Sharing out the kinetic energy in LiHeH₄⁸⁺ as a piece of the square lattice

Nuclei 1–6, of charges 2, 1, 1, 3, 1, 1, are fixed in the xy plane at (0,0), (0,1), (0,2), (1,1), (2,0) and (2,1), in units of 0.8. An electron in ℝ³, at distances r₁, …, r₆ from them, has H = −½Δ − 2/r₁ − 1/r₂ − 1/r₃ − 3/r₄ − 1/r₅ − 1/r₆ in atomic units. How well do fragments of fewer than 6 nuclei bound its ground energy E from below?

Bounds are rounded outwards (lower ones down, upper ones up). Gaps, and the percentages of them closed, come from the printed bounds.

The point group is Cs, and no two sites are equivalent. The distances are
site | to 1 | to 2 | to 3 | to 4 | to 5 | to 6
1 | 0 | 0.8 | 1.6 | 1.13 | 1.6 | 1.79
2 | 0.8 | 0 | 0.8 | 0.8 | 1.79 | 1.6
3 | 1.6 | 0.8 | 0 | 1.13 | 2.26 | 1.79
4 | 1.13 | 0.8 | 1.13 | 0 | 1.13 | 0.8
5 | 1.6 | 1.79 | 2.26 | 1.13 | 0 | 0.8
6 | 1.79 | 1.6 | 1.79 | 0.8 | 0.8 | 0

If H is an average of Hamiltonians with charges on fewer sites, E is at least the average of their ground energies, since H's ground state is a trial state for each of these fragments. Single atoms do best with charge 9 each and the weights 2/9, 1/9, 1/9, 1/3, 1/9 and 1/9, which gives E ≥ −40.5. For more sites, a search with linear programs picks weights, and charges in steps of 0.5. Beyond pairs it skips some sets of sites, favouring the most spread out. Pairs are certified in spheroidal coordinates, larger fragments by Birman–Schwinger.

With nearest-neighbour pairs:
−½Δ − 7/r₁ − 2/r₂ (sites 0.8 apart) ≥ −27.02, weight 2/7
−½Δ − 2/r₂ − 7/r₃ (sites 0.8 apart) ≥ −27.02, weight 1/7
−½Δ − 2/r₂ − 7/r₄ (sites 0.8 apart) ≥ −27.02, weight 1/14
−½Δ − 7/r₄ − 2/r₆ (sites 0.8 apart) ≥ −27.02, weight 5/14
−½Δ − 7/r₅ − 2/r₆ (sites 0.8 apart) ≥ −27.02, weight 1/7
The charges add up: (2/7)(7) = 2 on {1}; (2/7)(2) + (1/7)(2) + (1/14)(2) = 1 on {2}; (1/7)(7) = 1 on {3}; (1/14)(7) + (5/14)(7) = 3 on {4}; (1/7)(7) = 1 on {5}; (5/14)(2) + (1/7)(2) = 1 on {6}. So E ≥ −(2/7)(27.02) − (1/7)(27.02) − (1/14)(27.02) − (5/14)(27.02) − (1/7)(27.02) ≥ −27.02.

With all pairs:
−½Δ − 4.5/r₁ − 4.5/r₄ (sites 1.13 apart) ≥ −14.57, weight 4/9
−½Δ − 4.5/r₂ − 4.5/r₆ (sites 1.6 apart) ≥ −13.04, weight 2/9
−½Δ − 4.5/r₃ − 4.5/r₄ (sites 1.13 apart) ≥ −14.57, weight 1/9
−½Δ − 4.5/r₃ − 4.5/r₅ (sites 2.26 apart) ≥ −12.13, weight 1/9
−½Δ − 4.5/r₄ − 4.5/r₅ (sites 1.13 apart) ≥ −14.57, weight 1/9
The charges add up: (4/9)(4.5) = 2 on {1}; (2/9)(4.5) = 1 on {2}; (1/9)(4.5) + (1/9)(4.5) = 1 on {3}; (4/9)(4.5) + (1/9)(4.5) + (1/9)(4.5) = 3 on {4}; (1/9)(4.5) + (1/9)(4.5) = 1 on {5}; (2/9)(4.5) = 1 on {6}. So E ≥ −(4/9)(14.57) − (2/9)(13.04) − (1/9)(14.57) − (1/9)(12.13) − (1/9)(14.57) ≥ −13.96.

With triples:
−½Δ − 2.5/r₁ − 2/r₃ − 3.5/r₄ (sites 1.6, 1.13, 1.13 apart) ≥ −10.26, weight 2/15
−½Δ − 3/r₁ − 2/r₃ − 4/r₄ ≥ −12.57, weight 1/5
−½Δ − 3/r₁ − 2.5/r₃ − 4/r₄ ≥ −13.03, weight 2/45
−½Δ − 3/r₁ − 4/r₄ − 2.5/r₅ (sites 1.13, 1.6, 1.13 apart) ≥ −13.03, weight 14/45
−½Δ − 4.5/r₂ − 4.5/r₆ (sites 1.6 apart) ≥ −13.04, weight 2/9
−½Δ − 2.5/r₃ − 3.5/r₄ − 2.5/r₅ (sites 1.13, 2.26, 1.13 apart) ≥ −10.61, weight 4/45
The charges add up: (2/15)(2.5) + (1/5)(3) + (2/45)(3) + (14/45)(3) = 2 on {1}; (2/9)(4.5) = 1 on {2}; (2/15)(2) + (1/5)(2) + (2/45)(2.5) + (4/45)(2.5) = 1 on {3}; (2/15)(3.5) + (1/5)(4) + (2/45)(4) + (14/45)(4) + (4/45)(3.5) = 3 on {4}; (14/45)(2.5) + (4/45)(2.5) = 1 on {5}; (2/9)(4.5) = 1 on {6}. So E ≥ −(2/15)(10.26) − (1/5)(12.57) − (2/45)(13.03) − (14/45)(13.03) − (2/9)(13.04) − (4/45)(10.61) ≥ −12.36.

With quadruples:
−½Δ − 3/r₁ − 1/r₃ − 3/r₄ − 1.5/r₆ (sites 1.6, 1.13, 1.79, 1.13, 1.79, 0.8 apart) ≥ −10.07, weight 1/3
−½Δ − 3/r₁ − 1.5/r₃ − 3/r₄ − 1.5/r₆ ≥ −10.50, weight 1/3
−½Δ − 3/r₂ − 0.5/r₃ − 3/r₄ − 3/r₅ (sites 0.8, 0.8, 1.79, 1.13, 2.26, 1.13 apart) ≥ −11.90, weight 1/3
The charges add up: (1/3)(3) + (1/3)(3) = 2 on {1}; (1/3)(3) = 1 on {2}; (1/3)(1) + (1/3)(1.5) + (1/3)(0.5) = 1 on {3}; (1/3)(3) + (1/3)(3) + (1/3)(3) = 3 on {4}; (1/3)(3) = 1 on {5}; (1/3)(1.5) + (1/3)(1.5) = 1 on {6}. So E ≥ −(1/3)(10.07) − (1/3)(10.50) − (1/3)(11.90) ≥ −10.83.

All 6 nuclei together, with 9 Sturmian shells each, give −10.629 ≤ E ≤ −10.539 in 1.8 s. Gaps are measured from −10.539.
fragments | site sets tried | lower | gap/(−E) | previous gap closed | added time
atoms | 6 | −40.5 | 284% | – | –
nearest-neighbour pairs | 5 | −27.02 | 156% | 45% | 0.7 s
all pairs | 15 | −13.96 | 32% | 79% | 0.6 s
triples | 9 | −12.36 | 17% | 47% | 16 s
quadruples | 7 | −10.83 | 2.8% | 84% | 50 s

By weight, the chosen pairs are 1.36 apart, against 1.32 over all 15 pairs. Searching again without one pair takes −13.96 to −15.90 for {1,4}, −14.21 for {2,6}, −14.19 for {3,4}, −14.19 for {4,5} and −13.99 for {3,5}. The pair bound lets each fragment choose its own state, with these uncertified moments:
state | ⟨−½Δ⟩ | ⟨1/r⟩ at 1 | ⟨1/r⟩ at 2 | ⟨1/r⟩ at 3 | ⟨1/r⟩ at 4 | ⟨1/r⟩ at 5 | ⟨1/r⟩ at 6
{1,4}, charges 4.5, 4.5 | 8.97 | 2.61 | – | – | 2.61 | – | –
{2,6}, charges 4.5, 4.5 | 9.68 | – | 2.52 | – | – | – | 2.52
{3,4}, charges 4.5, 4.5 | 8.97 | – | – | 2.61 | 2.61 | – | –
{3,5}, charges 4.5, 4.5 | 10.1 | – | – | 2.47 | – | 2.47 | –
{4,5}, charges 4.5, 4.5 | 8.97 | – | – | – | 2.61 | 2.61 | –
all 6 | 4.6 | 0.991 | 1.36 | 0.894 | 2.96 | 0.873 | 1.17
On average they pay 9.25 of kinetic energy for 23.2 of attraction, where the real state pays 4.6 for 15.1.

The nuclei repel by at least 28.90, so the −27.02 from nearest-neighbour pairs, unlike the atoms' bound, puts this geometry above −4.5, the energy of Li²⁺ and 5 distant bare nuclei.